A ground-state mean from energy bounds: the transverse-field Ising model on an infinite decorated chain of three sites per cell

Each site has a spin ½ with Pauli matrices X, Y, Z, and a string is a product of these. H is the sum of h over all shifts of the site numbers by multiples of 3. Its ground-state energy is e₀ for each copy of h. Enclose ⟨O⟩ in any ground state that those shifts leave unchanged, for
  (a) h = −3Z₁Z₃ − 4Z₁Z₄ − 2Z₂Z₃ − 3Z₂Z₄ − 2Z₂Z₅ − X₁ − 2X₂ − X₃
    O = X₃
  (b) h = −3Z₁Z₃ − 3Z₁Z₄ − 3Z₂Z₃ − 2Z₂Z₄ − 3Z₂Z₅ − 2X₁ − 4X₂ − 2X₃
    O = Z₁Z₃ + Z₁Z₄ + Z₂Z₃ + Z₂Z₄ + Z₂Z₅
  (c) h = −Z₁Z₃ − 2Z₁Z₄ − Z₂Z₃ − 4Z₂Z₄ − Z₂Z₅ − X₁ − 2X₂ − 2X₃
    O = X₁ + X₂ + X₃

Bounds are rounded outwards (lower ones down, upper ones up). Percentages come from the rounded numbers as printed.

(a) For an upper bound, take the state (unnormalized, with Z = 1 on ↑), repeated every three sites:
  7|↑↑↑⟩ + |↑↑↓⟩ + |↓↑↑⟩ on sites 2, 4 and 6, with ⟨X₂⟩ = ⟨X₆⟩ = 14/51, ⟨Z₂⟩ = ⟨Z₆⟩ = ⟨Z₂Z₄⟩ = ⟨Z₄Z₆⟩ = 49/51, ⟨X₄⟩ = 0, ⟨Z₄⟩ = 1
A term's mean is the product of its parts' means in the blocks. This gives ⟨h⟩ = −3·(49/51) − 4 − 2·(49/51)·(49/51) − 3·(49/51) − 2·(49/51)·(49/51) − 2·(14/51) − 14/51 ≤ −14.2806.

From here on, consider only states that H's shifts leave unchanged, so that a string and its shifts have the same mean. If K = h + λO has ⟨K⟩ ≥ L in every such state, then in a ground state λ⟨O⟩ is at least L minus the trial energy.

For λ = 1, K = −3Z₁Z₃ − 4Z₁Z₄ − 2Z₂Z₃ − 3Z₂Z₄ − 2Z₂Z₅ − X₁ − 2X₂. On any set of mutually anticommuting strings P, Σ⟨P⟩² ≤ 1, because the operator Σ⟨P⟩P has the mean Σ⟨P⟩² and squares to that same number. These inequalities can be added with weights. The weighted sets
  3 × {Z₁Z₃, X₁}
  2 × {Z₂Z₃, X₂}
  4 × {Z₁Z₄, X₁}
  3 × {Z₂Z₄, X₂}
  2 × {Z₂Z₅, X₂}
add up to 3⟨Z₁Z₃⟩² + 4⟨Z₁Z₄⟩² + 2⟨Z₂Z₃⟩² + 3⟨Z₂Z₄⟩² + 2⟨Z₂Z₅⟩² + 7⟨X₁⟩² + 7⟨X₂⟩² ≤ 14. By Cauchy–Schwarz, with each squared coupling divided by its coefficient in that sum,
  ⟨K⟩² ≤ 14·(9/3 + 16/4 + 4/2 + 9/3 + 4/2 + 1/7 + 4/7) = 206,
so ⟨O⟩ ≥ (−√206 + 14.2806) ≥ −0.073.

For λ = −2, K = −3Z₁Z₃ − 4Z₁Z₄ − 2Z₂Z₃ − 3Z₂Z₄ − 2Z₂Z₅ − X₁ − 2X₂ − 3X₃. The weighted sets
  3 × {Z₁Z₃, X₃}
  2 × {Z₂Z₃, X₃}
  4 × {Z₁Z₄, X₁}
  3 × {Z₂Z₄, X₂}
  2 × {Z₂Z₅, X₂}
add up to 3⟨Z₁Z₃⟩² + 4⟨Z₁Z₄⟩² + 2⟨Z₂Z₃⟩² + 3⟨Z₂Z₄⟩² + 2⟨Z₂Z₅⟩² + 4⟨X₁⟩² + 5⟨X₂⟩² + 5⟨X₃⟩² ≤ 14. By Cauchy–Schwarz,
  ⟨K⟩² ≤ 14·(9/3 + 16/4 + 4/2 + 9/3 + 4/2 + 1/4 + 4/5 + 9/5) = 2359/10,
so ⟨O⟩ ≤ (√(2359/10) − 14.2806)/2 ≤ 0.540.

Hence −0.073 ≤ ⟨O⟩ ≤ 0.540, which is 31% of [−1, 1]. Numerically (uncertified, on a ring of 12 sites) ⟨O⟩ ≈ 0.199.

(b) For an upper bound, take these blocks side by side, repeated every three sites:
  |↑↓⟩ + |↓↑⟩ + 7|↓↓⟩ on sites 1 and 3, with ⟨X₁⟩ = ⟨X₃⟩ = 14/51, ⟨Z₁⟩ = ⟨Z₃⟩ = −49/51, ⟨Z₁Z₃⟩ = 47/51
  |↑⟩ + 5|↓⟩ on site 2, with ⟨X₂⟩ = 5/13, ⟨Z₂⟩ = −12/13
This gives ⟨h⟩ = −3·(47/51) − 3·(−49/51)·(−49/51) − 3·(−12/13)·(−49/51) − 2·(−12/13)·(−49/51) − 3·(−12/13)·(−12/13) − 2·(14/51) − 4·(5/13) − 2·(14/51) ≤ −15.1611.

For λ = 3/2, K = −(3/2)Z₁Z₃ − (3/2)Z₁Z₄ − (3/2)Z₂Z₃ − (1/2)Z₂Z₄ − (3/2)Z₂Z₅ − 2X₁ − 4X₂ − 2X₃. The weighted sets
  1 × {Z₁Z₃, X₁}
  5 × {Z₁Z₃, X₃}
  5 × {Z₂Z₃, X₂}
  1 × {Z₂Z₃, X₃}
  6 × {Z₁Z₄, X₁}
  2 × {Z₂Z₄, X₂}
  6 × {Z₂Z₅, X₂}
add up to 6⟨Z₁Z₃⟩² + 6⟨Z₁Z₄⟩² + 6⟨Z₂Z₃⟩² + 2⟨Z₂Z₄⟩² + 6⟨Z₂Z₅⟩² + 7⟨X₁⟩² + 13⟨X₂⟩² + 6⟨X₃⟩² ≤ 26. By Cauchy–Schwarz,
  ⟨K⟩² ≤ 26·((9/4)/6 + (9/4)/6 + (9/4)/6 + (1/4)/2 + (9/4)/6 + 4/7 + 16/13 + 4/6) = 8941/84,
so ⟨O⟩ ≥ (−√(8941/84) + 15.1611)/(3/2) ≥ 3.229.

For λ = −4, K = −7Z₁Z₃ − 7Z₁Z₄ − 7Z₂Z₃ − 6Z₂Z₄ − 7Z₂Z₅ − 2X₁ − 4X₂ − 2X₃. The weighted sets
  1 × {Z₁Z₃, X₁}
  4 × {Z₁Z₃, X₃}
  3 × {Z₂Z₃, X₂}
  2 × {Z₂Z₃, X₃}
  5 × {Z₁Z₄, X₁}
  4 × {Z₂Z₄, X₂}
  5 × {Z₂Z₅, X₂}
add up to 5⟨Z₁Z₃⟩² + 5⟨Z₁Z₄⟩² + 5⟨Z₂Z₃⟩² + 4⟨Z₂Z₄⟩² + 5⟨Z₂Z₅⟩² + 6⟨X₁⟩² + 12⟨X₂⟩² + 6⟨X₃⟩² ≤ 24. By Cauchy–Schwarz,
  ⟨K⟩² ≤ 24·(49/5 + 49/5 + 49/5 + 36/4 + 49/5 + 4/6 + 16/12 + 4/6) = 6104/5,
so ⟨O⟩ ≤ (√(6104/5) − 15.1611)/4 ≤ 4.945.

Hence 3.229 ≤ ⟨O⟩ ≤ 4.945, which is 17% of [−5, 5]. Numerically ⟨O⟩ ≈ 4.549.

(c) For an upper bound, take these blocks side by side, repeated every three sites:
  |↑↓⟩ + 6|↓↓⟩ on sites 2 and 4, with ⟨X₂⟩ = 12/37, ⟨Z₂⟩ = −35/37, ⟨X₄⟩ = 0, ⟨Z₄⟩ = −1, ⟨Z₂Z₄⟩ = 35/37
  2|↑⟩ + 5|↓⟩ on site 3, with ⟨X₃⟩ = 20/29, ⟨Z₃⟩ = −21/29
This gives ⟨h⟩ = −(−1)·(−21/29) − 2·(−1)·(−1) − (−35/37)·(−21/29) − 4·(35/37) − (−35/37)·(−35/37) − 2·(12/37) − 2·(20/29) ≤ −10.1156.

For λ = 1, K = −Z₁Z₃ − 2Z₁Z₄ − Z₂Z₃ − 4Z₂Z₄ − Z₂Z₅ − X₂ − X₃. The weighted sets
  1 × {Z₁Z₃, X₃}
  1 × {Z₂Z₃, X₃}
  2 × {Z₁Z₄}
  4 × {Z₂Z₄, X₂}
  1 × {Z₂Z₅, X₂}
add up to ⟨Z₁Z₃⟩² + 2⟨Z₁Z₄⟩² + ⟨Z₂Z₃⟩² + 4⟨Z₂Z₄⟩² + ⟨Z₂Z₅⟩² + 5⟨X₂⟩² + 2⟨X₃⟩² ≤ 9. By Cauchy–Schwarz,
  ⟨K⟩² ≤ 9·(1 + 4/2 + 1 + 16/4 + 1 + 1/5 + 1/2) = 873/10,
so ⟨O⟩ ≥ (−√(873/10) + 10.1156) ≥ 0.772.

For λ = −3/2, K = −Z₁Z₃ − 2Z₁Z₄ − Z₂Z₃ − 4Z₂Z₄ − Z₂Z₅ − (5/2)X₁ − (7/2)X₂ − (7/2)X₃. The weighted sets
  3 × {Z₁Z₃, X₃}
  3 × {Z₂Z₃, X₃}
  4 × {Z₁Z₄, X₁}
  6 × {Z₂Z₄, X₂}
  2 × {Z₂Z₄, X₄}
  2 × {Z₂Z₅, X₂}
add up to 3⟨Z₁Z₃⟩² + 4⟨Z₁Z₄⟩² + 3⟨Z₂Z₃⟩² + 8⟨Z₂Z₄⟩² + 2⟨Z₂Z₅⟩² + 6⟨X₁⟩² + 8⟨X₂⟩² + 6⟨X₃⟩² ≤ 20. By Cauchy–Schwarz,
  ⟨K⟩² ≤ 20·(1/3 + 4/4 + 1/3 + 16/8 + 1/2 + (25/4)/6 + (49/4)/8 + (49/4)/6) = 1405/8,
so ⟨O⟩ ≤ (√(1405/8) − 10.1156)/(3/2) ≤ 2.092.

Hence 0.772 ≤ ⟨O⟩ ≤ 2.092, which is 22% of [−3, 3]. Numerically ⟨O⟩ ≈ 1.133.